O(6) quantum rotors on the four-dimensional hypercubic lattice

Each site of the infinite four-dimensional hypercubic lattice has a unit vector n with 6 components, whose squared angular momentum L² has levels l(l + 4). A site has 8 neighbours.
H = ½ Σ L_i² − (2/3) Σ_⟨ij⟩ n_i·n_j.
Bound the ground-state energy per site, e.

Bounds are rounded outwards (lower ones down, upper ones up). Gaps come from the printed bounds.

Write the coupling as −(8/3)n·γn, where the matrix γ has 1/8 on bonds. Then −1 ≤ γ ≤ 1, and dropping L² gives e ≥ −8/3. Next give each bond the share |γ_ij| of its ends' kinetic energy. Its ground state is rotation invariant, and there it is |γ_ij| times the pendulum L² − (16/3) cos θ, with cos θ = n_i·n_j, which is tridiagonal on the zonal harmonics C_l, since cos θ C_l = ((l + 4)C_(l+1) + l C_(l−1))/(2l + 4). Its off-diagonal entries are negative, so putting any positive numbers in place of the C_l bounds it by the least ratio of a row's value to its C_l. Successive ratios C_l/C_(l−1) = 0.165, 0.107, 0.0882, 1, 1, … give at least −0.88. The shares add up to ½ per site, so e ≥ −0.440.

Completing a square gives L_i² ≥ div F_i − F_i² for any tangent field F_i. For a matrix B = b(γ), let F_i be the part of (Bn)_i tangent to the sphere, and s = n_i·(Bn)_i. Then L_i² ≥ 5(B_ii − s) + s² − (Bn)_i², and s² − 5s ≥ −25/4. What is left of H is a quadratic form in unit vectors, which its extreme eigenvalue bounds, so
e ≥ (5/2) tr b − 25/8 − ½ max(b² + (16/3)γ),
with the trace taken per site and the maximum over −1 ≤ γ ≤ 1. Closed walks give tr γ² = 8/8² = 1/8, tr γ⁴ = 168/8⁴ and tr γ⁶ = 5120/8⁶, while tr γ = tr γ³ = tr γ⁵ = 0.
b = 2.819 − 0.946γ has tr b = 2.819 and b² + (16/3)γ = 7.946761 − (161/750000)γ + 0.894916γ² ≤ 8.8419, so e ≥ −0.499.
b = 2.68 − 1.02γ − 0.3γ² has tr b = 2.6425 and b² + (16/3)γ = 7.1824 − (251/1875)γ − 0.5676γ² + 0.612γ³ + 0.09γ⁴ ≤ 7.19, so e ≥ −0.114.
b = 2.62 − 1.02γ − 0.26γ² − 0.11γ³ has tr b = 2.5875 and b² + (16/3)γ = 6.8644 − (43/3750)γ − 0.322γ² − 0.046γ³ + 0.292γ⁴ + 0.0572γ⁵ + 0.0121γ⁶ ≤ 6.865, so e ≥ −0.089.
The spherical model's b = √(16/3 + 1.37 − (16/3)γ) has tr b ≥ 2.5614 by Gauss quadrature, so e ≥ −0.074.

From above, independent rotors with |ψ|² = exp(κ cos θ) have ⟨cos θ⟩ = m(κ) = I₃(κ)/I₂(κ) and energy (5/8)κm − (8/3)m². No κ that was tried goes below 0. Let h = (16/3)γn. The Jastrow state |ψ|² = exp(½β Σ n·h) has, by parts, the energy ((5/8)β − ½)⟨n·h⟩. Take β = 0.37. Given the neighbours, n·h has the mean |h|m(β|h|). As m(x)/x falls, |h| ≤ 16/3, and ⟨h²⟩ ≥ 32/9 by Griffiths' inequality, ⟨n·h⟩ ≥ (2/3)m(148/75) ≥ 0.2034, and e ≤ −0.054. Let |ψ|² be the distribution of the directions of Gaussian vectors, each component with covariance R = (16/3 + 3.2 − (16/3)γ)^(−1/2). Their correlation ρ ≥ 0.0419 across bonds gives ⟨n_i·n_j⟩ = (75π/256)ρ ₂F₁(½, ½; 4; ρ²) ≥ 0.0385. The kinetic energy is ⅛ of the Fisher information under rotations, which forgetting the lengths can't raise. So it is at most (15/4)(R_ii (R⁻¹)_ii − 1) ≤ 0.0520, and e ≤ 0.0520 − 8/3 × 0.0385 ≤ −0.050.

The table collects the lower bounds, by the degree of b. Gaps to −0.054 are relative to the best trial state's |e|, 0.054.
method | e ≥ | gap | seconds
single bonds | −0.440 | 715% | –
degree 1 | −0.499 | 824% | 0.02
degree 2 | −0.114 | 111% | 0.009
degree 3 | −0.089 | 65% | 0.02
degree 5 | −0.075 | 39% | 0.02
degree 8 | −0.074 | 37% | 0.05
square root | −0.074 | 37% | 0.1
So −0.074 ≤ e ≤ −0.054. Second-order perturbation theory gives −(4 × 4/9)/30 ≈ −0.059, which isn't excluded. Spin waves give −8/3 + 5/2 × 2.268 ≈ 3.00, above a trial state.
The structure factor S(k) averages to n² = 1 over the zone. For k ≠ 0, reflection positivity caps each component's susceptibility at 1/ε, with ε = (16/3)(1 − γ(k)), and its double commutator with H is 5/6. So S(k) ≤ ½√(30/ε), whose average is at most ½√30 × 0.464. That is 1.28, which doesn't prove long-range order.

With the coupling scaled, and the better lower bound's gap relative to the size of the upper bound:
factor | e ≥ (bonds) | e ≥ (square root) | e ≤ | state | gap
1/8 | −0.007404 | −0.001112 | −0.000924 | Jastrow | 20%
1/4 | −0.02947 | −0.00446 | −0.00368 | Jastrow | 21%
1/2 | −0.1161 | −0.0179 | −0.0144 | Jastrow | 24%
2 | −1.506 | −0.441 | −0.222 | Gaussian | 99%
4 | −4.50 | −2.46 | −2.03 | product | 21%
16 | −28.38 | −23.12 | −22.42 | product | 3.1%